Bounds on the spread of a π₂ hole in p-cresol

p-Cresol, C₇H₈O, has the SMILES Cc1ccc(O)cc1, whose order numbers its heavy atoms. Its heavy atoms are held planar, with these (x, y, z) in Å and their images under x → −x: C1 (0, −0.09, 2.49), C2 (0, −0.07, 0.98), C3 (0, 1.14, 0.28), C4 (0, 1.18, −1.12), C5 (0, −0.02, −1.84), O6 (0, −0.06, −3.21), C7 (0, −1.24, −1.16), C8 (0, −1.25, 0.23), H on C1 (−0.88, 0.42, 2.91), H on C1 (0, −1.12, 2.88), H on O6 (0, 0.85, −3.55). The other hydrogens lie on the outer bisectors, with C–H = 1.09 Å. π means odd in x. Ĥ is the Coulomb Hamiltonian of 8 of its 10 valence π electrons (50 electrons in all are frozen) in 8 orbitals: π₂² π₃² π₄² π₅² of Hartree–Fock (RHF) in 6-31G, and the 4 virtual π combinations closest to the STO-3G space. Its rounded integrals define a finite-basis problem, not the continuum one. Energies are in eV, with totals counted from E(RHF) = −344.463 Eh. The Fock levels are π₂ −15.43 (40% on C1), π₃ −12.72 (20% on O6), π₄ −9.29, π₅ −8.30 (28% on C2), π₆ 6.22 (27% on C3), π₇ 6.37 (33% on C5), π₈ 12.24 and π₉ 18.43. Percentages are uncertified weights of orbitals on atoms and, below, of vectors in excitations i → a of the RHF determinant (only the largest are listed).

ψ is the lowest of 1764 ¹A′ states (in Cs). An electron is suddenly removed from π₂. Bound the probability F(t) that the ion is left less than t above ψ, from k Lanczos steps on the normalized hole state. Their diagonal and off-diagonal elements a_k and b_k are fixed by its first 2k energy moments (ψ comes from an untimed, verified diagonalization). Bounds are rounded outwards. Widths are taken from the printed bounds; other table entries, intermediate steps and diagnostics use unrounded values.

The π₂ spin orbital has occupation 0.9950, and its hole spreads over 2352 ²A″ states with mean a₁ = 15.600, against Koopmans' 15.43. The variance, b₁² = 1.939², is 19% π₂² → π₉, 17% π₂ π₃ → π₇ and 15% π₂ π₅ → π₇. By Cantelli, F(12) ≤ 1.939²/(1.939² + 3.600²) < 0.226 and F(24) ≥ 8.400²/(1.939² + 8.400²) ≈ 0.949.

With a₂ = 30.949 and b₂ = 7.461, the orthonormal polynomials at t = 18 are p₁ = 2.400/1.939 = 1.2378 and p₂ = (−12.949×1.2378 − 1.939)/7.461 = −2.4082. So a line at 18 can hold at most 1/(1 + 1.2378² + 2.4082²) ≈ 0.121. It does so when the Lanczos matrix is extended to 3×3 with the diagonal element 18 − 7.461×1.2378/(−2.4082) ≈ 21.8, which gives the rounded weights 0.8725 at 15.1, 0.1201 at 18 and 0.0074 at 35.3. By the Chebyshev–Markov–Stieltjes inequalities, its weight below t, without and with that line, encloses the true one: F(18) is in [0.872, 0.993]. No gap is needed.

The chain goes on with (a, b) = (33.8, 11.9), (38.3, 20.8), …, and 32 steps take 200 ms. The table bounds F(t), and its last row the most that any cell of a fine partition of the energy axis can hold:
t | k = 1 | k = 2 | k = 4 | k = 8 | k = 16 | k = 32
12 | [0, 0.226] | [0, 0.042] | [0, 0.010] | [0, 0.008] | [0, 0.003] | [0.001, 0.002]
14 | [0, 0.596] | [0, 0.234] | [0, 0.088] | [0, 0.059] | [0, 0.029] | [0.001, 0.004]
15 | [0, 0.913] | [0, 0.796] | [0, 0.660] | [0, 0.537] | [0.001, 0.364] | [0.041, 0.153]
16 | [0.040, 1] | [0.322, 0.992] | [0.592, 0.984] | [0.720, 0.980] | [0.831, 0.975] | [0.951, 0.967]
17 | [0.342, 1] | [0.748, 0.993] | [0.864, 0.986] | [0.915, 0.982] | [0.939, 0.979] | [0.962, 0.970]
18 | [0.604, 1] | [0.872, 0.993] | [0.920, 0.988] | [0.948, 0.983] | [0.958, 0.981] | [0.966, 0.977]
20 | [0.837, 1] | [0.941, 0.994] | [0.952, 0.991] | [0.965, 0.986] | [0.972, 0.983] | [0.975, 0.981]
24 | [0.949, 1] | [0.970, 0.997] | [0.972, 0.996] | [0.975, 0.993] | [0.979, 0.990] | [0.980, 0.986]
any one line | ≤ 1 | ≤ 0.99 | ≤ 0.98 | ≤ 0.98 | ≤ 0.96 | ≤ 0.89

Diagonalization (uncertified) finds the main lines 0.078 at 14.65 (56% π₅² → π₇), 0.15 at 15.36 (33% π₄ π₅ → π₇), 0.73 at 15.37 (68% π₂ hole) and 0.0096 at 17.75 (36% π₄ π₅ → π₆). The widest interval left, at t = 15, is 0.35 eV from the line at 14.65. By k = 32, at least 11% of the π₂ hole is provably outside its strongest line.

For each hole, the same bounds on F at a window's two ends bound the weight in it:
hole | occupation | a₁ | b₁ | k | heaviest Ritz line | window | weight in it
π₂ | 0.995 | 15.60 | 1.94 | 32 | 0.881 at 15.37 | 13 to 17 | [0.960, 0.969]
π₃ | 0.987 | 12.99 | 2.73 | 32 | 0.807 at 11.79 | 10 to 14 | [0.806, 0.808]
π₄ | 0.963 | 9.98 | 2.73 | 32 | 0.945 at 9.35 | 7 to 11 | [0.945, 0.946]
π₅ | 0.964 | 8.95 | 2.71 | 32 | 0.960 at 8.43 | 6 to 10 | [0.959, 0.961]